Magnetization steps of spins 3/2 on a ring of 8

All 8 sites have spin s = 3/2. H = Σ J Sᵢ·Sⱼ over 8 bonds:
J = 1 on 1–2, 1–8, 2–3, 3–4, 4–5, 5–6, 6–7, 7–8
Bound the lowest energy E(S) of each total spin. With M the total Sᶻ, which M are provably the ground state's in H − hM?

Bounds on E(S) are rounded outwards (lower ones down, upper ones up). Gaps, steps and percentages come from the printed numbers.

The polarized state has E(12) = 8×2.25 = 18. A magnon Σ uᵢS⁻ᵢ lowers this by ε if εuᵢ = Σⱼ J sⱼ(uᵢ − uⱼ). Here Σⱼ J sⱼ is 3 on every site, which leads to ε(ε − 3)²(ε − 6)(ε² − 6ε + 9/2)² = 0. The largest ε is 6. With each spin split into 2s spins 1/2, magnons are bosons whose hard cores and SᶻSᶻ repulsion (J > 0) only raise the energy, so E(12 − k) ≥ 18 − 6k, and ε is the saturation field. A mode with this ε has u = 1 on {1,3,5,7} and −1 on {2,4,6,8}.

For S = 4, split H − 2M into solvable pieces, whose minima add up to a lower bound. S(A) sums the spins on the sites A, and a ⊗ b → c gives the sizes of two spins and of their sum. M′ is a piece's own M:
  S₁·S₂ − M′ is least at 3/2 ⊗ 3/2 → 0: −3.75 − 1×0 = −3.75; likewise S₁·S₈, S₂·S₃, S₃·S₄, S₄·S₅, S₅·S₆, S₆·S₇ and S₇·S₈
The pieces' fields total 2×1 = 2 on every site. The sum is −8×3.75 = −30, so at M = S, E(S) ≥ −30 + 2S.

A moment bound minimizes ⟨H⟩ requiring only ⟨O†O⟩ ≥ 0 for spin polynomials O of a given degree (at degree 3, scalars and vectors on connected sites), and that S² acts as S(S+1) in the moments used. From degree 2 it also uses two facts about a sector's lowest state: ⟨[H, Sᵢ·Sⱼ×Sₖ]⟩ = 0, and ⟨[O, [H, O]]⟩ ≥ 0 for O = Σ c Sᵢ·Sⱼ. At S = 4 the sizes are 4 (<0.1 s), 42 (<0.1 s) and 95 (0.1 s) moments. Certified bounds on E(S), with the pieces retuned for each S:
S | multiplets | magnons ≥ | pieces ≥ | degree 1 ≥ | degree 2 ≥ | degree 3 ≥ | trial ≤
11 | 7 | 12.000 | 12.000 | 2.999 | 11.774 | 11.995 | 12.000
10 | 28 | 6.000 | 6.000 | −2.501 | 6.047 | 6.285 | 6.353
9 | 84 | 0.000 | 0.000 | −7.501 | 0.819 | 1.083 | 1.176
8 | 202 | −6.000 | −6.000 | −12.001 | −3.905 | −3.635 | −3.525
7 | 406 | −12.000 | −10.000 | −16.001 | −8.121 | −7.857 | −7.741
6 | 700 | −18.000 | −14.000 | −19.501 | −11.828 | −11.579 | −11.464
5 | 1044 | −24.000 | −18.000 | −22.501 | −15.020 | −14.795 | −14.687
4 | 1351 | −30.000 | −22.000 | −25.001 | −17.691 | −17.500 | −17.402
3 | 1505 | −36.000 | −24.000 | −27.001 | −19.834 | −19.682 | −19.596
2 | 1400 | −42.000 | −24.000 | −28.501 | −21.440 | −21.329 | −21.256
1 | 1000 | −48.000 | −24.000 | −29.501 | −22.508 | −22.423 | −22.371
0 | 364 | −54.000 | −24.000 | −30.001 | −23.042 | −22.954 | −22.930

Relative to the spectrum's width, about 18 + 22.93 = 40.93, the worst gaps to the trial energies are 76% for magnons (at S = 0), 11% for pieces (at S = 4), 22% for degree 1 (at S = 11), 0.93% for degree 2 (at S = 7) and 0.28% for degree 3 (at S = 7).

M = S is lowest wherever its trial energy − hS is below the lower bound − hS′ of every other spin S′. That proves these steps below saturation:
  M = 0 between h = 0 and −22.423 + 22.93 = 0.507
  M = 1 between h = −22.371 + 22.954 = 0.583 and −21.329 + 22.371 = 1.042
  M = 2 between h = −21.256 + 22.423 = 1.167 and −19.682 + 21.256 = 1.574
  M = 3 between h = −19.596 + 21.329 = 1.733 and −17.5 + 19.596 = 2.096
  M = 4 between h = −17.402 + 19.682 = 2.28 and −14.795 + 17.402 = 2.607
  M = 5 between h = −14.687 + 17.5 = 2.813 and −11.579 + 14.687 = 3.108
  M = 6 between h = −11.464 + 14.795 = 3.331 and −7.857 + 11.464 = 3.607
  M = 7 between h = −7.741 + 11.579 = 3.838 and −3.635 + 7.741 = 4.106
  M = 8 between h = −3.525 + 7.857 = 4.332 and 1.083 + 3.525 = 4.608
  M = 9 between h = 1.176 + 3.635 = 4.811 and 6.285 − 1.176 = 5.109
  M = 10 between h = 6.353 − 1.083 = 5.27 and 12 − 6.353 = 5.647
  M = 11 between h = 12 − 6.285 = 5.715 and 18 − 12 = 6
The widest of these, at M = 0, spans 8.5% of the saturation field. The graph is bipartite, so Lieb–Mattis gives S = 0 at h = 0 without any numerics.